Local energies for the quantum Fredrickson–Andersen model on an open chain of four sites

The bonds ⟨ij⟩ are 1–2, 2–3, 3–4. Each site is 0 or 1 (excited, at energy δ), and at least one is excited. A site flips with amplitude −g times its number of excited neighbours. Enclose the lowest eigenvalue E₀ for
  (a) g = 3; δ = −4 on sites 1, 4 and 8 elsewhere
  (b) g = 3; δ = 8

Bounds are rounded outwards (lower ones down, upper ones up). Percentages come from the rounded numbers as printed.

(a) No off-diagonal element is positive, so by Perron–Frobenius some ground state is nonnegative and has every symmetry. Up to the site permutation (1 4)(2 3), the amplitudes (with their weights) are ψ₁ on 1000 (2), ψ₂ on 0100 (2), ψ₃ on 1100 (2), ψ₄ on 1010 (2), ψ₅ on 1001 (1), ψ₆ on 0110 (1), ψ₇ on 1110 (2), ψ₈ on 1101 (2), ψ₉ on 1111 (1). The weight w counts the configurations that share an amplitude. H is symmetric for the squared norm Σ wψ², and ⟨H⟩ = Σ wψ(Hψ)/Σ wψ². On the amplitudes, H acts as
  (Hψ)₁ = −4ψ₁ − 3ψ₃
  (Hψ)₂ = 8ψ₂ − 3ψ₃ − 3ψ₆
  (Hψ)₃ = −3ψ₁ − 3ψ₂ + 4ψ₃ − 3ψ₇
  (Hψ)₄ = 4ψ₄ − 6ψ₇ − 3ψ₈
  (Hψ)₅ = −8ψ₅ − 6ψ₈
  (Hψ)₆ = −6ψ₂ + 16ψ₆ − 6ψ₇
  (Hψ)₇ = −3ψ₃ − 6ψ₄ − 3ψ₆ + 12ψ₇ − 3ψ₉
  (Hψ)₈ = −3ψ₄ − 3ψ₅ − 6ψ₉
  (Hψ)₉ = −6ψ₇ − 12ψ₈ + 8ψ₉
The row sums are −7, 2, −5, −5, −14, 4, −3, −12, −10, so E₀ ≥ −14 (Gershgorin).

For any positive ψ, the lowest level is a weighted average of the entry-by-entry ratios Hψ/ψ, as the overlap of ψ with that nonnegative ground state shows. So the least ratio is a lower bound (Barta), while ⟨H⟩ is an upper bound. ψ = (1, 1, 1, 1, 3, 1, 1, 2, 2) gives Hψ = (−7, 2, −5, −8, −36, 4, −6, −24, −14), with ratios −7, 2, −5, −8, −12, 4, −6, −12, −7. The least gives E₀ ≥ −12, and ⟨H⟩ = (−14 + 4 − 10 − 16 − 108 + 4 − 12 − 96 − 28)/(2 + 2 + 2 + 2 + 9 + 1 + 2 + 8 + 4) = −69/8 = −8.625.

ψ = (1, 1, 1, 3, 20, 1, 2, 10, 7) gives Hψ = (−7, 2, −8, −30, −220, −2, −21, −111, −76), with ratios of about −7, 2, −8, −10, −11, −2, −10.5, −11.1, −10.86. The least gives E₀ ≥ −111/10 = −11.1, and ⟨H⟩ = (−14 + 4 − 16 − 180 − 4400 − 2 − 84 − 2220 − 532)/(2 + 2 + 2 + 18 + 400 + 1 + 8 + 200 + 49) = −3722/341 ≤ −10.9149.

Hence −11.1 ≤ E₀ ≤ −10.9149, a gap of 6.4% of the trial energy's depth below the best unsymmetrized configuration (at −8). Numerically (uncertified) E₀ ≈ −10.9746, so the lower bound has 68% of the slack.

(b) Now
  (Hψ)₁ = 8ψ₁ − 3ψ₃
  (Hψ)₂ = 8ψ₂ − 3ψ₃ − 3ψ₆
  (Hψ)₃ = −3ψ₁ − 3ψ₂ + 16ψ₃ − 3ψ₇
  (Hψ)₄ = 16ψ₄ − 6ψ₇ − 3ψ₈
  (Hψ)₅ = 16ψ₅ − 6ψ₈
  (Hψ)₆ = −6ψ₂ + 16ψ₆ − 6ψ₇
  (Hψ)₇ = −3ψ₃ − 6ψ₄ − 3ψ₆ + 24ψ₇ − 3ψ₉
  (Hψ)₈ = −3ψ₄ − 3ψ₅ + 24ψ₈ − 6ψ₉
  (Hψ)₉ = −6ψ₇ − 12ψ₈ + 32ψ₉
The row sums are 5, 2, 7, 7, 10, 4, 9, 12, 14, so E₀ ≥ 2.

ψ = (2, 4, 2, 2, 1, 3, 2, 1, 1) gives Hψ = (10, 17, 8, 17, 10, 12, 18, 9, 8), with ratios 5, 4.25, 4, 8.5, 10, 4, 9, 9, 8. The least gives E₀ ≥ 4, and ⟨H⟩ = (40 + 136 + 32 + 68 + 10 + 36 + 72 + 18 + 8)/(8 + 32 + 8 + 8 + 1 + 9 + 8 + 2 + 1) = 60/11 ≤ 5.4546.

ψ = (7, 15, 7, 3, 2, 10, 4, 2, 2) gives Hψ = (35, 69, 34, 18, 20, 46, 21, 21, 16), with ratios of about 5, 4.6, 4.86, 6, 10, 4.6, 5.25, 10.5, 8. The least gives E₀ ≥ 23/5 = 4.6, and ⟨H⟩ = (490 + 2070 + 476 + 108 + 40 + 460 + 168 + 84 + 32)/(98 + 450 + 98 + 18 + 4 + 100 + 32 + 8 + 4) = 982/203 ≤ 4.8375.

Hence 4.6 ≤ E₀ ≤ 4.8375, a gap of 7.5% of the trial energy's depth below the best unsymmetrized configuration (at 8). Numerically E₀ ≈ 4.7530, so the lower bound has 64% of the slack.